Relaxation rate of a facilitated spin chain with a softened constraint

In equilibrium the sites of an infinite chain independently hold 0 or 1, with probabilities 1/3 and 2/3. Site i is redrawn at rate 1 if at least one of the sets {i + 1, i + 3}, {i + 2, i + 3} and {i − 1, i + 1, i + 2} holds only 1's, and at rate 1/20 otherwise. Bound the generator's gap Δ.

All bounds are rounded outwards (lower ones down, upper ones up). The percentage width comes from the printed bounds, as does the percentage after “at least”, which is rounded down.

Minus the generator is H = Σhᵢ, where hᵢ = g(1 − average over site i), and the rate g depends on the context, which is written with a dot for that site. Comparison with independent sites gives Δ ≥ 1/20.

On 2 free sites (in parentheses) between fixed ones, the nonzero blocks of H are
0(00,01,10,11)000 (and 4 more with this spectrum): [[4,−2,−2,0], [−1,3,0,−2], [−1,0,3,−2], [0,−1,−1,2]]/60, eigenvalues 0, 1/20 (×2), 1/10
0(00,01,10,11)010 (and 2 more with this spectrum): [[4,−2,−2,0], [−1,41,0,−40], [−1,0,3,−2], [0,−20,−1,21]]/60, characteristic polynomial x(20x − 1)(1200x² − 1320x + 101), eigenvalues 0, 1/20, (33 − √786)/60, (33 + √786)/60
0(00,01,10,11)011 (and 4 more with this spectrum): [[42,−40,−2,0], [−20,60,0,−40], [−1,0,41,−40], [0,−20,−20,40]]/60, characteristic polynomial x(x − 1)(60x² − 123x + 44), eigenvalues 0, 0.462, 1, 1.59
0(00,01,10,11)101: [[42,−40,−2,0], [−20,22,0,−2], [−1,0,41,−40], [0,−1,−20,21]]/60, eigenvalues 0, 1/20, 1, 21/20
0(00,01,10,11)111 (and 1 more with this spectrum): [[4,−2,−2,0], [−1,3,0,−2], [−1,0,3,−2], [0,−1,−1,2]]/3, eigenvalues 0, 1 (×2), 2

On 3 free sites, the slowest blocks of H are
0(000,001,010,011,100,101,110,111)000 (and 1 more with this spectrum): [[6,−2,−2,0,−2,0,0,0], [−1,5,0,−2,0,−2,0,0], [−1,0,5,−2,0,0,−2,0], [0,−1,−1,4,0,0,0,−2], [−1,0,0,0,5,−2,−2,0], [0,−1,0,0,−1,4,0,−2], [0,0,−1,0,−1,0,4,−2], [0,0,0,−1,0,−1,−1,3]]/60, eigenvalues 0, 1/20 (×3), 1/10 (×3), 3/20
0(000,001,010,011,100,101,110,111)010: [[6,−2,−2,0,−2,0,0,0], [−1,43,0,−40,0,−2,0,0], [−1,0,5,−2,0,0,−2,0], [0,−20,−1,23,0,0,0,−2], [−1,0,0,0,5,−2,−2,0], [0,−1,0,0,−1,42,0,−40], [0,0,−1,0,−1,0,4,−2], [0,0,0,−1,0,−20,−1,22]]/60, characteristic polynomial x(20x − 1)²(10x − 1)(1200x² − 1320x + 101)(120x² − 144x + 17), eigenvalues 0, 1/20 (×2), (33 − √786)/60, 1/10, (36 − √786)/60, …

Upper bounds. A test function Σₓe^(ikx)uₓ gives Δ ≤ f/S, its Dirichlet form over its variance, per site. Below, [w] is 1 where the string w occurs and 0 elsewhere. For u = [0000] at k = 0, f sums probability × rate × |change|² over one direction of each move that contributes: 000(1→0)000 2/2187 × 1/60 × 16; 000(1→0)001 4/2187 × 1/60 × 9; 000(1→0)010 4/2187 × 1/60 × 4; 000(1→0)011 8/2187 × 1/3 × 4; 000(1→0)100 4/2187 × 1/60 × 1; 000(1→0)101 8/2187 × 1/3 × 1; 000(1→0)110 8/2187 × 1/60 × 1; 000(1→0)111 16/2187 × 1/3 × 1; 100(1→0)000 4/2187 × 1/60 × 9; 100(1→0)001 8/2187 × 1/60 × 4; 100(1→0)010 8/2187 × 1/60 × 1; 100(1→0)011 16/2187 × 1/3 × 1; 10(1→0)000 4/729 × 1/60 × 4; 10(1→0)001 8/729 × 1/60 × 1; 1(1→0)000 4/243 × 1/60 × 1. S is the Fourier sum of the covariances at all distances, and both come from unrounded values. The best few distinct bounds from each length of string, with k the best multiple of π/2 or π/3 for each u:
u | mean | covariance at distance 0, 1, … | k | S | f | Δ ≤
[0] | 1/3 | 2/9 | 0 | 2/9 | 229/1458 | 229/324
[00] | 1/9 | 8/81, 2/81 | 0 | 4/27 | 14/135 | 7/10
[10] | 2/9 | 14/81, −4/81 | π | 22/81 | 1409/7290 | 0.712
[000] | 1/27 | 26/729, 8/729, 2/729 | 0 | 46/729 | 269/7290 | 269/460
[100] | 2/27 | 50/729, −4/729, −4/729 | π/2 | 58/729 | 0.05537 | 0.696
[0000] | 1/81 | 80/6561, 26/6561, 8/6561, 2/6561 | 0 | 152/6561 | 86/6561 | 43/76
[00000] | 1/243 | 242/59049, 80/59049, 26/59049, 8/59049, … | 0 | 158/19683 | 0.00464 | 0.579
[000000] | 1/729 | 0.00137, 0.000455, 80/531441, 26/531441, … | 0 | 0.002717 | 0.001639 | 0.604
Optimizing u on 2, 3, 7, 9 sites (2, 4, 64, 256 parameters, 0.4 s) gives Δ ≤ 0.632, 0.520, 0.346, 0.330 at k = 0.

Lower bounds. Let εₘ be the least nonzero level of m consecutive terms with the worst fixed boundary. Terms more than 3 apart commute, so their products are ≥ 0, and ‖h‖ ≤ 1. Squaring the block and adding its translates, as Knabe did, then gives Δ ≥ (mεₘ − 3²)/(m − 3), which no length below makes positive. More flexibly, a semidefinite program makes Σᵢⱼhᵢhⱼ/(m − |i − j|) − γΣhᵢ/m + Y⊗1 − 1⊗Y ≥ 0 on the block, where Y acts on the excited states of m − 1 terms, within each class of strings that they connect. Over all translates Y cancels and only distant products are missing, so H² ≥ γH and Δ ≥ γ.
m | largest matrix | εₘ ≥ | that boundary | unknowns in Y | γ | seconds
4 | 16 | 1/20 | 0…000 | 448 | 0.0487 | 0.1
5 | 32 | 1/20 | 0…000 | 1920 | 0.160 | 2
6 | 64 | 1/20 | 0…000 | 7936 | 0.192 | 86
7 | 128 | 0.049999 | 0…000 | – | not run | 0.1
8 | 256 | 0.049999 | 0…000 | – | not run | 0.5

What mattered at m = 5. Each version of that inequality is limited by a worst block state (uncertified), whose products at distance 0, 1, … add up to about the best γ, in units of its energy. With Y = 0 it has 60, 2, 2, 36, <1% of its energy on successive terms, whereas Y forces equal shares.
version | % of its energy in the leading contexts | products by distance | γ
Y = 0 | 0·111: 30, 0·011: 19, 1·111: 18, 0·101: 14, the rest: 19 | 0.908, −0.014, −0.090, −1.061, 0.003 | none
no products beyond distance 3 | 0·011: 18, 1·011: 12, 0·101: 12, 0·111: 9, the rest: 49 | 0.7193, −0.1715, −0.0414, −0.4187 | 0.0877
full | 0·100: 21, 0·000: 19, 1·000: 16, 0·010: 11, the rest: 33 | 0.171, −0.032, 0.009, −0.015, 0.027 | 0.160

So 0.192 ≤ Δ ≤ 0.330, a width of 42% of the upper bound. The level ε₈ ≤ 0.050001, with ≈0, ≈0, ≈0, ≈0, ≈0, ≈0, 33, 67% of its energy on successive terms (averaged over its degenerate states), lies at least 73% below Δ: the ends put it inside the bulk gap.